Rydberg blockade on a 14-site patch of the honeycomb lattice, at detuning Δ = 0

14 atoms sit on a triangular grid of spacing 1 (dots are empty):
 1   .   .   .
   2   3   .
 4   .   5   6
   7   8   .
 9   .  10  11
  12  13   .
14   .   .   .
A radius of 1.9 blockades 38 pairs. No such pair may be doubly excited. In units of half the Rabi frequency, H = −Σ σˣᵢ − Δk on the allowed configurations, where k counts excited atoms and Δ = 0. Bound the lowest energy E₀.

Bounds, including those on Hψ/ψ, ⟨k⟩ and the cliques' levels, are rounded outwards (lower ones down, upper ones up). Widths come from the printed bounds.

Keeping the blockade only inside the cliques {1,2,3,4}, {5,7,8,10}, {6,11}, {9,12,13,14} enlarges the space, which can only lower the energy. Each clique is then a superatom whose drive grows as √size, with lowest level −√4 = −2 and −√2 > −1.415, so E₀ ≥ −3×2 − 1.415 = −7.415.

Off-diagonal elements are ≤ 0, so E₀ ≥ min Hψ/ψ for any ψ > 0 (Barta). The N(k) configurations with k excitations leave at most F(k) atoms free to be excited. Take ψ = 0.53ᵏ. Then Hψ/ψ (last column) is lowest for an excited set that leaves the most free:
k | N | such a set | its free atoms | F | −k/0.53 − 0.53F ≥
0 | 1 | {} | {1…14} | 14 | −7.42
1 | 14 | {1} | {5…14} | 10 | −7.19
2 | 53 | {1,6} | {7,9,10,12,13,14} | 6 | −6.96
3 | 60 | {1,5,11} | {9,12,14} | 3 | −7.26
4 | 14 | {1,5,9,11} | {} | 0 | −7.55
So this ψ gives E₀ ≥ −7.55. From above, ψ = 0.5ᵏ weights the rows by N×0.25ᵏ ≈ 1, 3.50, 3.31, 0.938, 0.0547. The unrounded weights give ⟨k⟩ ≥ 1.494, so E₀ ≤ −(2/0.5)⟨k⟩ ≤ −5.97.

Now let ψ be any function of k. Barta gives E₀ ≥ −7.15 if every ratio r(k) = ψ(k+1)/ψ(k) has F(k)r(k) ≤ 7.15 − k/r(k−1). Rounding each down:
  r(0) = 7.15/14 → 0.5107
  r(1) = (7.15 − 1/0.5107)/10 → 0.5191
  r(2) = (7.15 − 2/0.5191)/6 → 0.5495
  r(3) = (7.15 − 3/0.5495)/3 → 0.5634
and finally 7.15 − 4/0.5634 ≈ 0.050 ≥ 0. This is a tridiagonal eigenproblem with squared off-diagonals (k+1)F(k) = 14, 20, 18, 12. Rayleigh's upper bound replaces F(k) by its mean (k+1)N(k+1)/N(k), giving 14, 2²×53/14 ≈ 15.1, 3²×60/53 ≈ 10.2, 4²×14/60 ≈ 3.73.

Or each excited atom brings its own factor:
atoms | neighbours | factor | true occupation ≈
1, 14 | 1: {2,3,4} | 0.52 | 0.22
6, 11 | 6: {3,5,8,11} | 0.68 | 0.18
2, 12 | 2: {1,3,4,5,7} | 0.52 | 0.09
3, 13 | 3: {1,2,4,5,6,8} | 0.44 | 0.06
4, 9 | 4: {1,2,3,7,8,9} | 0.51 | 0.08
5, 10 | 5: {2,3,6,7,8,10} | 0.51 | 0.11
7 | 7: {2,4,5,8,9,10,12} | 0.62 | 0.08
8 | 8: {3…7,9,10,11,13} | 0.29 | 0.03
Of the 142 configurations, none is worse than the first of these three:
  {2,6,9,10} excited, none free: −1/0.52 − 1/0.68 − 2/0.51 ≥ −7.316
  {1,6,9,10} excited, none free: −1/0.52 − 1/0.68 − 2/0.51 ≥ −7.316
  {2,8,12} excited, none free: −2/0.52 − 1/0.29 ≥ −7.295
So E₀ ≥ −7.316, against −7.55 with one factor.

Barta's and Rayleigh's bounds, each optimized separately, with parameters counted after symmetry and widths relative to the 6.1397 that driving provably gains:
  ψ(k), from the two tridiagonal eigenvalues (4 parameters): [−7.1470, −6.0082], 19%
  a factor per excited atom (8 parameters): [−7.2847, −6.1092], 19%
  × a function of k (11 parameters): [−6.5709, −6.1214], 7.3%
  × a factor per free atom (18 parameters): [−6.2128, −6.1387], 1.2%
  × pair factors at distance 2 in the blockade graph (35 parameters): [−6.1806, −6.1392], 0.67%
  eigenvector (all 142 configurations): [−6.1398, −6.1397]

Eigenvectors also give E₀ ≥ −5.7634 at Δ = −0.25 and −6.5529 at 0.25. By concavity in Δ, the ground state's ⟨k⟩ lies between 4(6.1397 − 5.7634) = 1.5052 and 4(6.5529 − 6.1397) = 1.6528.